The anatomy of a DQG certificate for the pentadienyl radical (C₅H₇), (11e, 11o)

The model geometry is planar C2v, with these bond lengths in Å: C1–C2, C4–C5 1.35; C2–C3, C3–C4 1.40; C1–H1, C5–H6 1.08; C1–H2, C5–H7 1.08; C2–H3, C4–H5 1.08; C3–H4 1.08. Angles: C4–C3–C2 124°, C1–C2–C3 124°, H3–C2–C3 117°, H1–C1–C2 121°, H2–C1–C2 122°. Dihedrals: C4–C3–C2–C1 180°, H1–C1–C2–C3 0°. H is the Coulomb Hamiltonian of 11 electrons in the 11 natural orbitals of a ²B₁ CASSCF/cc-pVDZ solution, with 13 inner orbitals (7 a₁, 6 b₂) kept full. This finite model is defined by its integrals in double precision, and its lower bounds say nothing about the continuum.

Orbitals (C2v labels; main atomic weights):
1 (a₁): σ(C–H); H2/H7 1s 29%, C1/C5 2p 26%, C3 2p 15%
2 (b₂): σ(C1–H2, C5–H7); H2/H7 1s 44%, C1/C5 2p 40%
3 (a₁): σ(C3–H4); H4 1s 30%, C3 2p 25%, H2/H7 1s 15%
4 (b₁): π(C–C); C2/C4 2p 50%, C3 2p 27%
5 (a₂): π(C1–C2, C4–C5); C1/C5 2p 50%, C2/C4 2p 49%
6 (b₁): nonbonding π; C1/C5 2p 55%, C3 2p 44%
7 (a₂): π*(C1–C2, C4–C5); C2/C4 2p 50%, C1/C5 2p 49%
8 (b₁): π*(C–C); C2/C4 2p 50%, C3 2p 28%
9 (a₁): σ*(C3–H4); H4 1s 36%, C3 2p 18%, H2/H7 1s 16%
10 (b₂): σ*(C1–H2, C5–H7); H2/H7 1s 53%, C1/C5 2p 25%
11 (a₁): σ*(C–H); H2/H7 1s 38%, C1/C5 2p 17%, H4 1s 17%

The determinant Φ with occupations |22222100000⟩ and unpaired spins up lies at −193.3499 hartree. E is H's lowest doublet eigenvalue, in millihartree (mEh) from there, and −E will be called the correlation energy. Which spin and symmetry blocks of the D, Q and G conditions carry the lower bound, and which squares hold its slack?

Energy bounds are rounded outwards (lower ones down, upper ones up). The gaps and percentages that follow come from the printed numbers, except the channels' shares in Φ and Ψ, which are rounded to add up to 100%.

⟨H⟩ is linear in the one- and two-electron density matrices (the moments), so its minimum under conditions that every state obeys is a lower bound, here certified in interval arithmetic. The minimizing moments are called the optimum. With annihilators a, occupations n = a†a and their total N, ⟨B†B⟩ ≥ 0 for any linear combination B of monomials aa (D), a†a† (Q) or a†a (G). The moments are averaged over the doublet (Φ's and Ψ's below, too), and obey the sum rules ⟨S²⟩ = 3/4 and ⟨X(N − 11)⟩ = 0 for X = 1 or a†a. So the 11 electrons form 35/2 singlet and 75/2 triplet pairs, as do the 11 holes. The singlet operators are P(p,q) = (a_p↑a_q↓ + a_q↑a_p↓)/√2, P(p,p) = a_p↑a_p↓ and C(p,q) = (a†_p↑a_q↑ + a†_p↓a_q↓)/√2, and the triplets are represented by R(p,q) = a_p↑a_q↑ and M(p,q) = a†_p↑a_q↓. Each condition thus splits into a singlet and a triplet channel, which are matrices with a row for each operator.

Full CI (26,176 ²B₁ functions) gives a state Ψ with the leading weights |22222100000⟩ 0.852, |22221110000⟩ 0.043, |22212101000⟩ 0.021, |22211111000⟩ 0.016, |22220120000⟩ 0.014, |22202102000⟩ 0.0039 and occupations 1.981, 1.981, 1.981, 1.936, 1.888, 1.001, 0.114, 0.062, 0.019, 0.019, 0.018. Ψ proves E ≤ −124.90 and is numerically exact, so a lower bound's gap to that is its own slack. DQG gives E ≥ −142.07 in 1.5 s, a gap of 17.17 mEh, or 14% of the correlation energy.

The multipliers found write H − L = Σ w B†B, with L the bound and w ≥ 0 in mEh, up to the sum rules and the spin average. So in Φ the squares add up to −L = 142.07 mEh. These are the largest, with the leading terms of each normalized B (all such details are uncertified).
block | terms of B that annihilate Φ | its other terms | w | ⟨B†B⟩ in Φ | product
G singlet A₁ | 0.67 C(2,10) + 0.42 C(1,11) + 0.39 C(3,11) + … | 0.09 C(5,5) + 0.07 C(10,2) − 0.06 C(1,1) − 0.05 C(2,2) − 0.05 C(3,3) + … | 888 | 0.014 | 12.4
G singlet A₁ | 0.68 C(3,9) − 0.42 C(1,9) − 0.37 C(3,11) + … | −0.10 C(3,3) + 0.09 C(4,4) + 0.09 C(6,6) + 0.06 C(9,3) − 0.06 C(1,1) + … | 960 | 0.013 | 12.5
G singlet B₂ | 0.57 C(2,11) + 0.55 C(1,10) + 0.39 C(3,10) + … | −0.07 C(7,6) − 0.06 C(6,5) + 0.05 C(11,2) + 0.05 C(10,1) + 0.04 C(10,3) + … | 891 | 0.013 | 11.6
G singlet B₂ | 0.36 C(10,11) + 0.36 C(11,10) + 0.35 C(1,2) + … | −0.08 C(7,6) − 0.07 C(6,5) + 0.01 C(7,4) + 0.01 C(8,5) + 0.01 C(10,1) + … | 1769 | 0.0062 | 11.0
That is 33% of the sum.

In Ψ they add up to the gap, and the bound would be exact if every B annihilated Ψ. These are the largest there.
block | terms of B that annihilate Φ | its other terms | w | ⟨B†B⟩ in Ψ | product
G singlet B₁ | 0.48 C(3,6) + 0.35 C(3,4) − 0.31 C(1,6) + … | 0.04 C(9,6) − 0.03 C(6,3) − 0.03 C(11,6) + 0.01 C(6,1) + … | 160 | 0.0061 | 0.976
G triplet A₁ | 0.58 M(4,8) + 0.49 M(5,7) + 0.29 M(3,3) + … | −0.14 M(6,6) − 0.10 M(7,5) − 0.08 M(8,4) + … | 380 | 0.0025 | 0.950
G singlet B₁ | 0.41 C(2,5) − 0.38 C(1,6) + 0.30 C(2,7) + … | −0.02 C(11,6) − 0.01 C(9,6) + … | 206 | 0.0045 | 0.927
G singlet A₂ | 0.44 C(2,6) − 0.35 C(1,5) − 0.32 C(6,10) + … | 0.03 C(10,6) − 0.01 C(6,2) + … | 206 | 0.0045 | 0.927
That is 22% of the sum.

Each channel's share of those two sums, over all its squares before rounding, and the bound without it:
channel | rows | in Φ | in Ψ | E ≥ without it | factor on the gap
D singlet | 66 | 8% | 11% | −147.9 | ×1.34
D triplet | 55 | < 1% | 6% | −143.33 | ×1.07
Q singlet | 66 | 11% | 11% | −149.8 | ×1.45
Q triplet | 55 | < 1% | 1% | −142.08 | ×1.00
G singlet | 121 | 47% | 39% | −1958 | ×107
G triplet | 121 | 34% | 32% | −166.0 | ×2.39

Without the G singlet, the optimum violates G, for example on orbitals 4 [π(C–C)] and 5 [π(C1–C2, C4–C5)]. Take B₁ = a†₄↑a₅↑ and B₂ = a†₄↓a₅↓.
rounded mean of | Ψ | optimum
B₁†B₁ = (1−n₄↑)n₅↑ = n₅↑ − n₄↑n₅↑ | 0.030 | −0.076
B₂†B₂ = (1−n₄↓)n₅↓ = n₅↓ − n₄↓n₅↓ | 0.030 | −0.076
B₁†B₂ = a†₅↑a₄↑a†₄↓a₅↓ = −a†₄↓a†₅↑a₅↓a₄↑ | 0.009 | −0.224
The last column's −0.076 for B₁ is already impossible, and the cross term makes it worse. For B = B₁ + B₂, ⟨B†B⟩ = −0.076 − 0.076 − 2×0.224 = −0.600, against 0.078 in Ψ.

Without the G triplet, the optimum violates G, for example on orbitals 4 [π(C–C)] and 5 [π(C1–C2, C4–C5)]. Take B₁ = a†₅↑a₄↓ and B₂ = a†₄↑a₅↓.
rounded mean of | Ψ | optimum
B₁†B₁ = n₄↓(1−n₅↑) = n₄↓ − n₄↓n₅↑ | 0.045 | 0.028
B₂†B₂ = (1−n₄↑)n₅↓ = n₅↓ − n₄↑n₅↓ | 0.021 | 0.006
B₁†B₂ = a†₄↓a₅↑a†₄↑a₅↓ = −a†₄↑a†₄↓a₅↓a₅↑ | −0.009 | −0.018
In the last column the cross term's size exceeds the Cauchy–Schwarz limit √(0.028×0.006) = 0.013. For B = B₁ + 2B₂, ⟨B†B⟩ = 0.028 + 4×0.006 − 4×0.018 = −0.020, against 0.093 in Ψ.

Without the Q singlet, the optimum violates Q, for example on orbitals 4 [π(C–C)] and 6 [nonbonding π]. Take B₁ = a†₄↑a†₄↓ and B₂ = a†₆↑a†₆↓.
rounded mean of | Ψ | optimum
B₁†B₁ = (1−n₄↑)(1−n₄↓) = 1 − n₄↑ − n₄↓ + n₄↑n₄↓ | 0.009 | 0.014
B₂†B₂ = (1−n₆↑)(1−n₆↓) = 1 − n₆↑ − n₆↓ + n₆↑n₆↓ | 0.007 | 0.003
B₁†B₂ = a₄↓a₄↑a†₆↑a†₆↓ = a†₆↑a†₆↓a₄↓a₄↑ | 0.000 | −0.039
In the last column the cross term's size exceeds the Cauchy–Schwarz limit √(0.014×0.003) = 0.006. For B = B₁ + B₂, ⟨B†B⟩ = 0.014 + 0.003 − 2×0.039 = −0.061, against 0.016 in Ψ.

Without the D singlet, the optimum violates D, for example on orbitals 6 [nonbonding π] and 7 [π*(C1–C2, C4–C5)]. Take B₁ = a₆↓a₆↑ and B₂ = a₇↓a₇↑.
rounded mean of | Ψ | optimum
B₁†B₁ = n₆↑n₆↓ | 0.008 | 0.028
B₂†B₂ = n₇↑n₇↓ | 0.022 | 0.026
B₁†B₂ = a†₆↑a†₆↓a₇↓a₇↑ | −0.001 | −0.043
In the last column the cross term's size exceeds the Cauchy–Schwarz limit √(0.028×0.026) = 0.027. For B = B₁ + B₂, ⟨B†B⟩ = 0.028 + 0.026 − 2×0.043 = −0.032, against 0.028 in Ψ.

Without the D triplet, the optimum violates D, for example on orbitals 1 [σ(C–H)], 3 [σ(C3–H4)], 9 [σ*(C3–H4)] and 11 [σ*(C–H)]. Take B₁ = a₉↑a₁↑, B₂ = a₁₁↑a₃↑ and B₃ = a₉↑a₃↑.
rounded mean of | Ψ | optimum
B₁†B₁ = n₁↑n₉↑ | 0.0065 | 0.0040
B₂†B₂ = n₃↑n₁₁↑ | 0.0064 | 0.0038
B₃†B₃ = n₃↑n₉↑ | 0.0047 | 0.0026
B₁†B₂ = a†₁↑a†₉↑a₁₁↑a₃↑ | −0.0028 | −0.0020
B₁†B₃ = n₉↑a†₁↑a₃↑ | 0.0024 | 0.0025
B₂†B₃ = n₃↑a†₁₁↑a₉↑ | 0.0020 | 0.0021
For B = B₁ + B₂ − B₃, the last column gives ⟨B†B⟩ = 0.0040 + 0.0038 + 0.0026 − 2×0.0020 − 2×0.0025 − 2×0.0021 = −0.0028, against 0.0032 in Ψ.

Dropping a single symmetry block of G gives these lower bounds, and factors on the gap.
symmetry | rows | singlet | triplet
A₁ | 33 | −515 (×22.7) | −160.8 (×2.09)
A₂ | 28 | −144.35 (×1.13) | −142.07 (×1.00)
B₁ | 32 | −146.1 (×1.23) | −142.07 (×1.00)
B₂ | 28 | −1572 (×84.3) | −156.4 (×1.83)